Be³⁺ in a spherical cavity with a screening cloud: hypervirial bounds

In atomic units, H = −½∇² − 4/r + 3 − 0.25r² acts in the 3D continuum region r < 2, with ψ = 0 at r = 2. The terms after the first two are the potential of a uniform cloud of charge −4 that fills the ball. Use moments of the density to locate E, the lowest level with ℓ = 3, and its force on the wall at r = R = 2, meaning −∂E/∂R at fixed potential. Levels are counted within that sector.

Bounds, including intermediate ones, are rounded outwards (lower ones down, upper ones up). Gaps come from the printed numbers.

With r = 2x and e = 8E, u = r × (radial function) obeys −u″ + Qu = eu, where Q = 12/x² − 16/x + 24 − 8x². Let ∫u² dx = 1 and w = u′(1)². For g(0) = 0, the commutator with g∂ + ∂g gives ⟨Dg⟩ = g(1)w, where Dg = ½g‴ + 2(e − Q)g′ − Q′g. So
  g = x: w = 2e + 16⟨1/x⟩ − 48 + 32⟨x²⟩
  g = x²: w = 4e⟨x⟩ − 24⟨1/x⟩ + 48 − 96⟨x⟩ + 48⟨x³⟩
  g = x³: w = 6e⟨x²⟩ − 45 + 80⟨x⟩ − 144⟨x²⟩ + 64⟨x⁴⟩
  g = x⁴: w = 8e⟨x³⟩ − 60⟨x⟩ + 112⟨x²⟩ − 192⟨x³⟩ + 80⟨x⁵⟩
  g = x⁵: w = 10e⟨x⁴⟩ − 66⟨x²⟩ + 144⟨x³⟩ − 240⟨x⁴⟩ + 96⟨x⁶⟩
  g = x⁶: w = 12e⟨x⁵⟩ − 60⟨x³⟩ + 176⟨x⁴⟩ − 288⟨x⁵⟩ + 112⟨x⁷⟩
  g = x⁷: w = 14e⟨x⁶⟩ − 39⟨x⁴⟩ + 208⟨x⁵⟩ − 336⟨x⁶⟩ + 128⟨x⁸⟩
  g = x⁸: w = 16e⟨x⁷⟩ + 240⟨x⁶⟩ − 384⟨x⁷⟩ + 144⟨x⁹⟩
If Dg > 0 inside and g(1) ≤ 0, the two sides have opposite signs, so no level has that e. Dg is linear in e, so checking two energies excludes all between. The windows below are placed knowing the levels, from local-energy bounds.

The terms 3 − 0.25r² are at least 2. Removing the wall at r = 2 lowers every level, to the Coulomb level n = 3 + 1 = 4, so E ≥ −4²/(2·4²) + 2 = 1.500. The search therefore starts at e = 12.

g = x − 2x² + x³ has g(1) = 0 and
  x·Dg = e(2x − 8x² + 6x³) + 64 − 189x + 272x² − 112x³ − 96x⁴ + 64x⁵.
At e = 12 that is 64 − 165x + 176x² − 40x³ − 96x⁴ + 64x⁵, whose coefficients of x^j(1 − x)^(5 − j) are 64, 155, 156, 138, 12, 3.
At e = 21 that is 64 − 147x + 104x² + 14x³ − 96x⁴ + 64x⁵, which stays above 0.91 on 0 < x < 1, coming closest near x = 0.89.
This excludes 12 ≤ e ≤ 21.

g = x − 4x³ + 3x⁴ has g(1) = 0 and
  x·Dg = e(2x − 24x³ + 24x⁴) + 16 + 132x − 500x² + 944x³ − 576x⁴ − 256x⁵ + 240x⁶.
At e = 21 that is 16 + 174x − 500x² + 440x³ − 72x⁴ − 256x⁵ + 240x⁶, which stays above 9.7 on 0 < x < 1, coming closest near x = 0.78.
At e = 28 that is 16 + 188x − 500x² + 272x³ + 96x⁴ − 256x⁵ + 240x⁶, which stays above 2.8 on 0 < x < 1, coming closest near x = 0.75.
This excludes 21 ≤ e ≤ 28.

g = 9x − 70x² + 235x³ − 379x⁴ + 285x⁵ − 80x⁶ has g(1) = 0 and
  x·Dg = e(18x − 280x² + 1410x³ − 3032x⁴ + 2850x⁵ − 960x⁶) + 1824 − 14367x + 48260x² − 94810x³ + 115248x⁴ − 67440x⁵ − 7280x⁶ + 27360x⁷ − 8960x⁸.
At e = 28 that is 1824 − 13863x + 40420x² − 55330x³ + 30352x⁴ + 12360x⁵ − 34160x⁶ + 27360x⁷ − 8960x⁸, which stays above 2.9 on 0 < x < 1, coming closest near x = 1.
At e = 38 that is 1824 − 13683x + 37620x² − 41230x³ + 32x⁴ + 40860x⁵ − 43760x⁶ + 27360x⁷ − 8960x⁸, which stays above 0.98 on 0 < x < 1, coming closest near x = 0.72.
This excludes 28 ≤ e ≤ 38.

g = 4x − 59x² + 366x³ − 1214x⁴ + 2270x⁵ − 2379x⁶ + 1300x⁷ − 288x⁸ has g(1) = 0 and
  x·Dg = e(8x − 236x² + 2196x³ − 9712x⁴ + 22700x⁵ − 28548x⁶ + 18200x⁷ − 4608x⁸) + 1480 − 19494x + 107784x² − 338364x³ + 699876x⁴ − 990780x⁵ + 858432x⁶ − 288000x⁷ − 155856x⁸ + 166400x⁹ − 41472x¹⁰.
At e = 61 that is 1480 − 19006x + 93388x² − 204408x³ + 107444x⁴ + 393920x⁵ − 882996x⁶ + 822200x⁷ − 436944x⁸ + 166400x⁹ − 41472x¹⁰, which stays above 1.6 on 0 < x < 1, coming closest near x = 0.28.
At e = 65 that is 1480 − 18974x + 92444x² − 195624x³ + 68596x⁴ + 484720x⁵ − 997188x⁶ + 895000x⁷ − 455376x⁸ + 166400x⁹ − 41472x¹⁰, which stays above 1 on 0 < x < 1, coming closest near x = 0.28.
This excludes 61 ≤ e ≤ 65.

Local-energy bounds show that the lowest level is the only one between e = 38 and 61, with the next Δ ≈ 54.7 higher. For each degree of g, linear programs extend chains of excluded windows inwards from those two values until the steps become small, each aimed part of the way to the known level and checked exactly. On what is left, any g with g(1) = 1 puts w between the extremes of Dg.
degree | new windows | e ≥ | e ≤ | gap/Δ | w ≥ | w ≤ | seconds
4 | 0 | 38 | 61 | 0.42 | 67 | 116 | 0.07
6 | 3 | 39 | 61 | 0.40 | 70 | 116 | 0.1
8 | 10 | 42.6 | 45.8 | 0.059 | 77.0 | 83.6 | 0.3
10 | 14 | 44.25 | 44.66 | 0.0075 | 80.43 | 81.25 | 0.5
12 | 16 | 44.349 | 44.378 | 5.3e-4 | 80.626 | 80.685 | 0.7
14 | 18 | 44.3694 | 44.3708 | 2.6e-5 | 80.6679 | 80.6707 | 1
The best of these give 5.54617 ≤ E ≤ 5.54635, and the force w/(2R³) = w/16 lies between 5.04174 and 5.04192.

The eigenfunction has e ≈ 44.37, ⟨1/x⟩ ≈ 1.569, ⟨x⟩ ≈ 0.6676 and ⟨x²⟩ ≈ 0.4632 (uncertified), so the first relation reads w ≈ 88.74 + 25.10 − 48.00 + 14.82 ≈ 80.7.